Barta's bound for the XY model on a 13-site fragment of the body-centred cubic lattice

For 13 spins 1/2, H = Σ (SᵢˣSⱼˣ + SᵢʸSⱼʸ) over 20 bonds: 1–2, 1–3, 2–4, 2–5, 3–4, 3–5, 4–6, 4–7, 5–7, 5–8, 6–10, 7–9, 7–10, 7–11, 8–9, 8–11, 9–12, 9–13, 10–13, 11–13. Bound the lowest energy E with total Sᶻ = 1/2, and the step from E to the lowest energy with Sᶻ = 3/2.

Bounds are rounded outwards (lower ones down, upper ones up) unless marked “about”, and the stars' minima are rounded down. Errors and the step's range come from the printed bounds.

Rotating the sublattice {1,4,5,9,10,11} by π about z (Marshall) makes every exchange element −1/2, so E ≥ min Hψ/ψ for any ψ > 0 on the 1716 configurations with 6 spins down. If a counts antiparallel bonds, ψ = 1 has Hψ/ψ = −0.5a. As a is at most 20 and averages 20×2×6×7/(13×12) = 140/13, −10 ≤ E ≤ −5.384.

Take ψ = tᵃ with t = 1.1. Exchanging an antiparallel bond's spins adds −½t^(the change in a) to the diagonal energy. The worst configuration at each a:
a | configurations | down spins of the worst | Hψ/ψ
20 | 1 | {1,4,5,9,10,11} | −½(4t⁻³ + 4t⁻⁴ + 7t⁻⁵ + 2t⁻⁶ + 3t⁻⁷) ≥ −6.377
19 | 1 | {2,3,6,7,8,13} | −½(5t⁻³ + 4t⁻⁴ + 6t⁻⁵ + 2t⁻⁶ + 2t⁻⁷) ≥ −6.185
18 | 1 | {2,3,7,8,12,13} | −½(t⁻² + 5t⁻³ + 3t⁻⁴ + 6t⁻⁵ + t⁻⁶ + 2t⁻⁷) ≥ −5.975
17 | 9 | {1,4,5,10,11,12} | −½(t³ + 3t⁻² + 4t⁻³ + 3t⁻⁴ + 6t⁻⁵) ≥ −6.296
16 | 19 | {2,3,6,7,9,11} | −½(3 + 5t⁻¹ + 5t⁻³ + t⁻⁴ + 2t⁻⁵) ≥ −6.614
15 | 42 | {2,3,7,9,10,11} | −½(3t + 1 + 2t⁻¹ + 2t⁻² + 7t⁻³) ≥ −6.516
14 | 82 | {1,5,6,7,9,13} | −½(3t + 3 + 5t⁻¹ + 2t⁻² + t⁻³) ≥ −6.625
13 | 144 | {1,4,7,8,9,10} | −½(t³ + t² + 3t + 2 + 5t⁻¹ + t⁻²) ≥ −6.607
12 | 245 | {1,4,6,7,8,9} | −½(t³ + 6t + 3 + 2t⁻¹) ≥ −6.375
11 | 374 | {2,5,7,10,11,12} | −½(3t³ + 5t + 3) ≥ −6.247
10 | 372 | {2,4,5,7,11,12} | −½(t⁴ + 2t³ + 2t² + 4t + 1) ≥ −5.974
9 | 230 | {2,4,5,7,8,9} | −½(t⁴ + 3t³ + 3t² + 2t) ≥ −5.644
8 | 134 | {2,4,5,7,8,11} | −½(2t⁴ + 4t³ + t² + t) ≥ −5.282
7 | 39 | {2,4,5,6,7,10} | −½(t⁵ + 2t⁴ + 3t³ + t) ≥ −4.816
6 | 13 | {4,6,7,10,11,13} | −½(t⁵ + t⁴ + 4t³) ≥ −4.200
5 | 9 | {1,2,3,4,6,12} | −½(t⁷ + 4t³) ≥ −3.637
4 | 1 | {1…6} | −½(t⁵ + 3t³) ≥ −2.802
So E ≥ −6.625. Raising t worsens the row a = 13, and lowering it a = 14. Numerically, those values of a hold 15% and 10% of the true state's weight.

For comparison, a star of d bonds with Sᶻ = m has its lowest level at −Δ/4 − ½√((d+1)²/4 + (Δ² − 1)m²) if |m| ≤ (d − 1)/2, where Δ = 0 is the zz coupling. Its polarized states, at Δd/4, lie higher. H is the sum of the stars of 2, 3 and 4 bonds around {1,4,5,9,10,11}, with the minima −½√(1.5² − 1×0.5²), −4/4 and −½√(2.5² − 1×0.5²), so E ≥ −0.708 − 2×1 − 3×1.225 = −6.383.

The eigenvector certifies −5.78927 ≤ E ≤ −5.78926. Barta's and Rayleigh's bounds, each optimized, with parameters counted after symmetry and errors relative to that upper end:
  tᵃ (1 parameter): −6.613 (14%) and −5.684 (1.8%)
  a factor per bond and site (28 parameters, 0.2 s): −6.198 (7.1%) and −5.728 (1.1%)
  + pairs at distance 2 (52 parameters, 0.9 s): −5.973 (3.2%) and −5.7831 (0.11%)
  + all pairs (66 parameters, 2 s): −5.903 (2.0%) and −5.7868 (0.042%)
Rayleigh's best t is about 1.144, and at its unrounded value Barta's bound is about −6.69.

With 5 spins down, such functions give [−5.642, −5.5281]. So by them alone the step lies between −5.642 + 5.7868 = 0.1448 and −5.5281 + 5.903 = 0.3749. That sector's eigenvector certifies [−5.53035, −5.53034], and the two eigenvectors narrow the difference to [0.25891, 0.25893].